A conformal image of the disc, of degree 6

The region is the image of |z| < 1 under f = z + z²/2 + z³/4 + 3z⁴/16 + 3z⁵/20 + z⁶/24. Bound the lowest eigenvalue λ of the continuum −∇² with a hard wall.

Bounds are rounded outwards (lower ones down, upper ones up). Gaps and percentages come from the printed bounds.

Here f′ = 1 + z + 3z²/4 + 3z³/4 + 3z⁴/4 + z⁵/4. As (1 − z)f′ = 1 − z²/4 − z⁵/2 − z⁶/4 has a positive real part, f is close-to-convex and so one-to-one (Kaplan). Pulled back to the disc, with z = r exp(iθ), the problem is −∇²ψ = λ|f′|²ψ. The area is π(1 + 1/2 + 3/16 + 9/64 + 9/80 + 1/96) ≤ 1.95105π, so with j = 2.4048255…, Faber–Krahn gives λ ≥ j²/1.95105 ≥ 2.964. The trial state 1 − r² gives λ ≤ 1/(1/6 + 1/24 + 3/320 + 3/640 + 3/1120 + 1/5376) ≤ 4.440. The torsion function solves −∇²w₁ = |f′|² term by term:

source | term of w₁ | ∫source×w₁/π
1 | (1 − r²)/4 | 4/21
r² | (1 − r⁴)/16 | 0.06708
9r⁴/16 | (1 − r⁶)/64 | 0.01953
9r⁶/16 | 9(1 − r⁸)/1024 | 0.01200
9r⁸/16 | 9(1 − r¹⁰)/1600 | 0.00814
r¹⁰/16 | (1 − r¹²)/2304 | 0.00065
2r × cos θ | (r − r³)/4 × cos θ | 377/5376
3r³/2 × cos θ | (r − r⁵)/16 × cos θ | 0.02730
9r⁵/8 × cos θ | 3(r − r⁷)/128 × cos θ | 0.01261
9r⁷/8 × cos θ | 9(r − r⁹)/640 × cos θ | 0.00856
3r⁹/8 × cos θ | (r − r¹¹)/320 × cos θ | 0.00207
3r²/2 × cos 2θ | (r² − r⁴)/8 × cos 2θ | 69/4480
3r⁴/2 × cos 2θ | 3(r² − r⁶)/64 × cos 2θ | 0.00949
9r⁶/8 × cos 2θ | 3(r² − r⁸)/160 × cos 2θ | 0.00484
3r⁸/8 × cos 2θ | (r² − r¹⁰)/256 × cos 2θ | 0.00117
3r³/2 × cos 3θ | 3(r³ − r⁵)/32 × cos 3θ | 45/7168
3r⁵/2 × cos 3θ | 3(r³ − r⁷)/80 × cos 3θ | 0.00424
3r⁷/8 × cos 3θ | (r³ − r⁹)/192 × cos 3θ | 0.00077
3r⁴/2 × cos 4θ | 3(r⁴ − r⁶)/40 × cos 4θ | 13/5600
r⁶/2 × cos 4θ | (r⁴ − r⁸)/96 × cos 4θ | 0.00055
r⁵/2 × cos 5θ | (r⁵ − r⁷)/48 × cos 5θ | 1/8064

The last column adds up to m₁ ≤ 0.46373. The disc with the same torsional rigidity πm₁ has a lower level (Kohler-Jobin), so λ ≥ j²/√(8m₁) ≥ 3.0025. Iterate −∇²wₙ₊₁ = |f′|²wₙ exactly, with mₙ = ∫|f′|²wₙ/π and m₀ = area/π. Then wₙ has the energy m₂ₙ₋₁/m₂ₙ, an upper bound, and the variance m₂ₙ₋₂/m₂ₙ − (m₂ₙ₋₁/m₂ₙ)². From below, Payne–Rayner's (∫ψ)² ≥ (4π/λ)∫ψ² gives λ²ⁿ⁺¹ ≥ 4/m₂ₙ, and Temple can use λ₂ ≥ 5.92, twice Faber–Krahn's bound (Krahn–Szegő).

n | m₂ₙ₋₁ | m₂ₙ | variance | Payne–Rayner | Temple | upper | Temple's gap/upper | time so far
1 | 0.463725 | 0.147942 | 3.363 | 3.0013 | 1.927 | 3.135 | 39% | 4 ms
2 | 0.0487276 | 0.0161328 | 0.047 | 3.0121 | 3.004 | 3.021 | 0.56% | 20 ms
3 | 0.00534626 | 0.00177202 | 0.0016 | 3.0135 | 3.01649 | 3.01705 | 0.019% | 70 ms

The best mixtures of the first two, three and four iterates put λ in [3.0097, 3.0175], [3.016900, 3.016920] and [3.016918, 3.016920]. Against the last upper bound, Faber–Krahn is 1.8% too low, and Kohler-Jobin 0.48%.